Two-electron density-matrix bounds for nitramide (N₂H₂O₂) with its H1–N1–N2–O1 dihedral at 100°, (8e, 8o)

The model geometry is planar C2v, with these bond lengths in Å: N1–N2 1.35; N2–O1, N2–O2 1.21; N1–H1, N1–H2 1.01. Angles: O1–N2–N1 116°, H1–N1–N2 117°. From there the two halves turn rigidly about N1–N2, until the dihedral H1–N1–N2–O1 is 100°. H is the Coulomb Hamiltonian of 8 electrons in the 8 natural orbitals of a ¹A CASSCF/cc-pVDZ solution, with 12 inner orbitals (6 a, 6 b) kept full. This finite model is defined by its integrals in double precision, and its lower bounds say nothing about the continuum.

Orbitals (C2 labels; main atomic weights):
1 (a): σ(N–N, N–O); N2 2s 48%, O 2p 34%
2 (a): σ(N1–N2); N2 2p 44%, N1 2p 27%
3 (b): σ(N–O); O 2p 60%, N2 2p 38%
4 (a): nonbonding; O 2p 99%
5 (b): π*(N–O); O 2p 56%, N2 2p 39%
6 (a): σ*(N–O); O 2p 40%, N2 2s 38%
7 (a): σ*(N1–N2); N2 2p 35%, N1 2p 35%
8 (b): σ*(N–O); N2 2p 43%, O 2p 34%

The determinant Φ with occupations |22220000⟩ lies at −259.6196 hartree. E is H's lowest singlet eigenvalue, in millihartree (mEh) from there, and −E will be called the correlation energy. How closely does each positivity condition bound E, and what does it forbid?

Energy bounds are rounded outwards (lower ones down, upper ones up). The gaps and percentages that follow come from the printed numbers, and are rounded down where marked ≥.

⟨H⟩ is linear in the one- and two-electron density matrices (the moments), so its minimum under conditions that every state obeys is a lower bound, here certified in interval arithmetic. The minimizing moments are called the optimum. With annihilators a, occupations n = a†a and their total N, ⟨B†B⟩ ≥ 0 for any linear combination B of monomials aa (D), a†a† (Q) or a†a (G). For aaa (T1) or a†aa (T2), the three-electron terms cancel in ⟨B†B + BB†⟩ ≥ 0. The moments are spin-invariant, and obey the sum rules ⟨X(N − 8)⟩ = ⟨XS_z⟩ = 0 for X = 1 or a†a. So the 8 electrons form 10 singlet and 18 triplet pairs, as do the 8 holes. The 583 distinct moments fill blocks of these sizes.
operators | A | B
D, Q, spin 0 | 21 | 15
D, Q, spin 1 | 13 | 15
G, spin 0 | 34 | 30
G, spin 1 | 34 | 30
T1, spin 1/2 | 85 | 83
T1, spin 3/2 | 25 | 31
T2, spin 1/2 | 260 | 252
T2, spin 3/2 | 110 | 114

H couples Φ by V = 190 mEh to a function with occupations |22202000⟩ that lies Δ = 675 above it, so those two alone reach about Δ/2 − √(V² + Δ²/4) = −50. Full CI (900 ¹A functions) gives a state Ψ with the leading weights |22220000⟩ 0.917, |22202000⟩ 0.046, |22111100⟩ 0.0086, |20220020⟩ 0.0042, |12120101⟩ 0.0032, |22020002⟩ 0.0027 and occupations 1.986, 1.978, 1.974, 1.892, 0.108, 0.026, 0.018, 0.017. Ψ proves E ≤ −138.635 and is numerically exact, so a lower bound's gap to that is its own slack. Among cheaper upper bounds, CISD (81 functions) gives −131.3, CISDT (289 functions) gives −132.2 and CISDTQ (611 functions) gives −138.481.

In the ladder, Pauli caps each spin orbital at one electron. An eigenvalue is the least value of a condition's mean square over B with coefficients of norm 1, and the last column has those below −10⁻⁵ of the next two conditions, at each optimum.
conditions | E ≥ | gap | gap over −E | seconds | eigenvalues
D | −5013 | 4874.365 | 3516% | 0.3 | Q −2.9, G −12
D+Pauli | −3316 | 3177.365 | 2292% | 0.3 | Q −1.0, G −6.0
DQ | −606 | 467.365 | 337% | 0.4 | G −0.80, T1 −0.19
DG | −158.06 | 19.425 | 14% | 0.5 | Q −0.036, T1 −0.034
DQG | −154.18 | 15.545 | 11% | 0.8 | T1 −0.0069, T2 −0.0098
DQG+T1 | −143.47 | 4.835 | 3.5% | 1.9 | T2 −0.0034
DQG+T2 | −139.238 | 0.603 | 0.43% | 10 | –
DQG+T1+T2 | −139.238 | 0.603 | 0.43% | 12 | –

D alone lets orbital 3 [σ(N–O)] hold 3.90 electrons, and Pauli closes 35% of the D gap.

The D+Pauli optimum violates Q, for example on orbitals 3 [σ(N–O)] and 4 [nonbonding]. For B = a†₃↑a†₄↓, B†B = (1−n₃↑)(1−n₄↓) = 1 − n₃↑ − n₄↓ + n₃↑n₄↓ has the mean 0.004 in Ψ, but −0.961 in that optimum. In all, Q closes 85% of the D+Pauli gap. Imposing this inequality alone gives E ≥ −3116, or 7.4% of the gain from Q. All of Q on these 2 orbitals gives E ≥ −3010, or 11% of that gain.

The DQ optimum violates G, for example on orbital 5 [π*(N–O)]. For B = a†₅↑a₅↓, B†B = (1−n₅↑)n₅↓ = n₅↓ − n₅↑n₅↓ has the mean 0.006 in Ψ, but −0.052 in that optimum. In all, G closes 97% of the DQ gap. Imposing this inequality alone gives E ≥ −597, or 2.0% of the gain from G.

The DG optimum violates Q, for example on orbitals 1 [σ(N–N, N–O)], 4 [nonbonding] and 5 [π*(N–O)]. Take B₁ = a†₅↑a†₅↓, B₂ = a†₄↑a†₄↓ and B₃ = a†₁↑a†₁↓.
rounded mean of | Ψ | DG
B₁†B₁ = (1−n₅↑)(1−n₅↓) = 1 − n₅↑ − n₅↓ + n₅↑n₅↓ | 0.940 | 0.938
B₂†B₂ = (1−n₄↑)(1−n₄↓) = 1 − n₄↑ − n₄↓ + n₄↑n₄↓ | 0.048 | 0.053
B₃†B₃ = (1−n₁↑)(1−n₁↓) = 1 − n₁↑ − n₁↓ + n₁↑n₁↓ | 0.002 | 0.004
B₁†B₂ = a₅↓a₅↑a†₄↑a†₄↓ = a†₄↑a†₄↓a₅↓a₅↑ | −0.212 | −0.214
B₁†B₃ = a₅↓a₅↑a†₁↑a†₁↓ = a†₁↑a†₁↓a₅↓a₅↑ | −0.014 | −0.088
B₂†B₃ = a₄↓a₄↑a†₁↑a†₁↓ = a†₁↑a†₁↓a₄↓a₄↑ | 0.003 | 0.002
For B = B₁ + 2B₂ + 3B₃, the last column gives ⟨B†B⟩ = 0.938 + 4×0.053 + 9×0.004 − 4×0.214 − 6×0.088 + 12×0.002 = −0.174, against 0.254 in Ψ. In all, Q closes 20% of the DG gap. Imposing this 3×3 block alone gives E ≥ −157.60, or 12% of the gain from Q. All of Q on these 3 orbitals gives E ≥ −157.60, or 12% of that gain.

The DQG optimum violates T1, for example on orbitals 1 [σ(N–N, N–O)], 4 [nonbonding] and 5 [π*(N–O)]. Take B₁ = a₅↑a₁↓a₁↑ and B₂ = a₅↑a₄↓a₄↑ (braces are anticommutators).
rounded mean of | Ψ | DQG
{B₁†, B₁} = n₁↑n₁↓n₅↑ + (1−n₁↑)(1−n₁↓)(1−n₅↑) = 1 − n₁↑ − n₁↓ − n₅↑ + n₁↑n₁↓ + n₁↑n₅↑ + n₁↓n₅↑ | 0.054 | 0.056
{B₂†, B₂} = n₄↑n₄↓n₅↑ + (1−n₄↑)(1−n₄↓)(1−n₅↑) | 0.000 | −0.001
{B₁†, B₂} = [n₅↑ + (1−n₅↑)]a†₁↑a†₁↓a₄↓a₄↑ = a†₁↑a†₁↓a₄↓a₄↑ | 0.003 | 0.015
The last column's −0.001 for B₂ is already impossible, and the cross term makes it worse. For B = B₁ − 3B₂, ⟨B†B + BB†⟩ = 0.056 − 9×0.001 − 6×0.015 = −0.043, against 0.036 in Ψ. In all, T1 closes 69% of the DQG gap. Imposing this 2×2 block alone gives E ≥ −153.46, or 6.7% of the gain from T1. All of T1 on these 3 orbitals gives E ≥ −152.98, or 11% of that gain.

The DQG optimum violates T2, for example on orbitals 1 [σ(N–N, N–O)], 4 [nonbonding] and 5 [π*(N–O)]. Take B₁ = a†₄↓a₅↑a₁↓ and B₂ = a†₁↑a₅↑a₄↑.
rounded mean of | Ψ | DQG
{B₁†, B₁} = n₁↓(1−n₄↓)n₅↑ + (1−n₁↓)n₄↓(1−n₅↑) = n₄↓ − n₁↓n₄↓ + n₁↓n₅↑ − n₄↓n₅↑ | 0.0537 | 0.0525
{B₂†, B₂} = (1−n₁↑)n₄↑n₅↑ + n₁↑(1−n₄↑)(1−n₅↑) | 0.0005 | 0.0011
{B₁†, B₂} = [n₅↑ + (1−n₅↑)]a†₁↑a†₁↓a₄↓a₄↑ = a†₁↑a†₁↓a₄↓a₄↑ | 0.0033 | 0.0146
In the last column the cross term's size exceeds the Cauchy–Schwarz limit √(0.0525×0.0011) = 0.0076. For B = B₁ − 3B₂, ⟨B†B + BB†⟩ = 0.0525 + 9×0.0011 − 6×0.0146 = −0.0252, against 0.0384 in Ψ. In all, T2 closes 96% of the DQG gap. Imposing this 2×2 block alone gives E ≥ −153.79, or 2.6% of the gain from T2. All of T2 on these 3 orbitals gives E ≥ −153.69, or 3.3% of that gain.

The DQG+T1 optimum violates T2, for example on orbitals 2 [σ(N1–N2)], 3 [σ(N–O)], 4 [nonbonding], 5 [π*(N–O)] and 6, 8 [σ*(N–O)]. Take B₁ = a†₆↓a₄↑a₃↑, B₂ = a†₂↓a₈↑a₄↑, B₃ = a†₃↓a₆↑a₄↑ and B₄ = a†₄↓a₅↑a₄↑.
rounded mean of | Ψ | DQG+T1
{B₁†, B₁} = n₃↑n₄↑(1−n₆↓) + (1−n₃↑)(1−n₄↑)n₆↓ = n₆↓ + n₃↑n₄↑ − n₃↑n₆↓ − n₄↑n₆↓ | 0.92978 | 0.92663
{B₂†, B₂} = (1−n₂↓)n₄↑n₈↑ + n₂↓(1−n₄↑)(1−n₈↑) | 0.05303 | 0.05507
{B₃†, B₃} = (1−n₃↓)n₄↑n₆↑ + n₃↓(1−n₄↑)(1−n₆↑) | 0.05186 | 0.05337
{B₄†, B₄} = n₄↑(1−n₄↓)n₅↑ + (1−n₄↑)n₄↓(1−n₅↑) | 0.00039 | 0.00065
{B₁†, B₂} = [n₄↑ + (1−n₄↑)]a†₂↓a†₃↑a₈↑a₆↓ = a†₂↓a†₃↑a₈↑a₆↓ | −0.02799 | −0.02725
{B₁†, B₃} = [n₄↑ + (1−n₄↑)]a†₃↑a†₃↓a₆↓a₆↑ = a†₃↑a†₃↓a₆↓a₆↑ | −0.04336 | −0.04604
{B₁†, B₄} = [n₄↑ + (1−n₄↑)]a†₃↑a†₄↓a₆↓a₅↑ = a†₃↑a†₄↓a₆↓a₅↑ | 0.01191 | 0.01617
{B₂†, B₃} = −[n₄↑ + (1−n₄↑)]a†₃↓a†₈↑a₆↑a₂↓ = −a†₃↓a†₈↑a₆↑a₂↓ | 0.00186 | 0.00148
{B₂†, B₄} = −[n₄↑ + (1−n₄↑)]a†₄↓a†₈↑a₅↑a₂↓ = −a†₄↓a†₈↑a₅↑a₂↓ | −0.00162 | −0.00275
{B₃†, B₄} = −[n₄↑ + (1−n₄↑)]a†₄↓a†₆↑a₅↑a₃↓ = −a†₄↓a†₆↑a₅↑a₃↓ | −0.00340 | −0.00506
For B = B₁ − 2B₂ − 5B₃ − 57B₄, the last column gives ⟨B†B + BB†⟩ = 0.92663 + 4×0.05507 + 25×0.05337 + 3249×0.00065 + 4×0.02725 + 10×0.04604 − 114×0.01617 + 20×0.00148 − 228×0.00275 − 570×0.00506 = −0.16257, against 0.62317 in Ψ. In all, T2 closes 88% of the DQG+T1 gap. Imposing this 4×4 block alone gains next to nothing. All of T2 on these 6 orbitals gives E ≥ −143.12, or 8.3% of the gain from T2.

The optima's moments, here and above, are uncertified. In this selection, n with no arrow counts both spins, and S is an orbital's spin.
rounded mean of | Ψ | DQG+T1+T2 | DQG+T1 | DQG | DQ
n₁ | 1.986 | 1.986 | 1.986 | 1.980 | 1.875
n₂ | 1.978 | 1.978 | 1.975 | 1.975 | 1.865
n₃ | 1.974 | 1.973 | 1.971 | 1.971 | 1.856
n₄ | 1.892 | 1.892 | 1.888 | 1.885 | 1.854
n₅ | 0.108 | 0.108 | 0.114 | 0.115 | 0.146
n₆ | 0.026 | 0.027 | 0.029 | 0.029 | 0.143
n₇ | 0.018 | 0.018 | 0.019 | 0.022 | 0.121
n₈ | 0.017 | 0.018 | 0.018 | 0.022 | 0.140
a†₅↑a†₅↓a₄↓a₄↑ | −0.212 | −0.211 | −0.217 | −0.216 | −0.344
a†₇↑a†₇↓a₂↓a₂↑ | −0.067 | −0.067 | −0.070 | −0.080 | −0.212
a†₈↑a†₈↓a₃↓a₃↑ | −0.053 | −0.053 | −0.057 | −0.063 | −0.267
S₄·S₅ | −0.008 | −0.008 | −0.008 | −0.008 | 0.006
S₃·S₆ | −0.005 | −0.005 | −0.006 | −0.008 | 0.000

So −139.238 ≤ E ≤ −138.635. CISD provably holds at least 131.3/154.18 ≥ 85.1% of the correlation energy by DQG, and 131.3/139.238 ≥ 94.2% by DQG+T1+T2.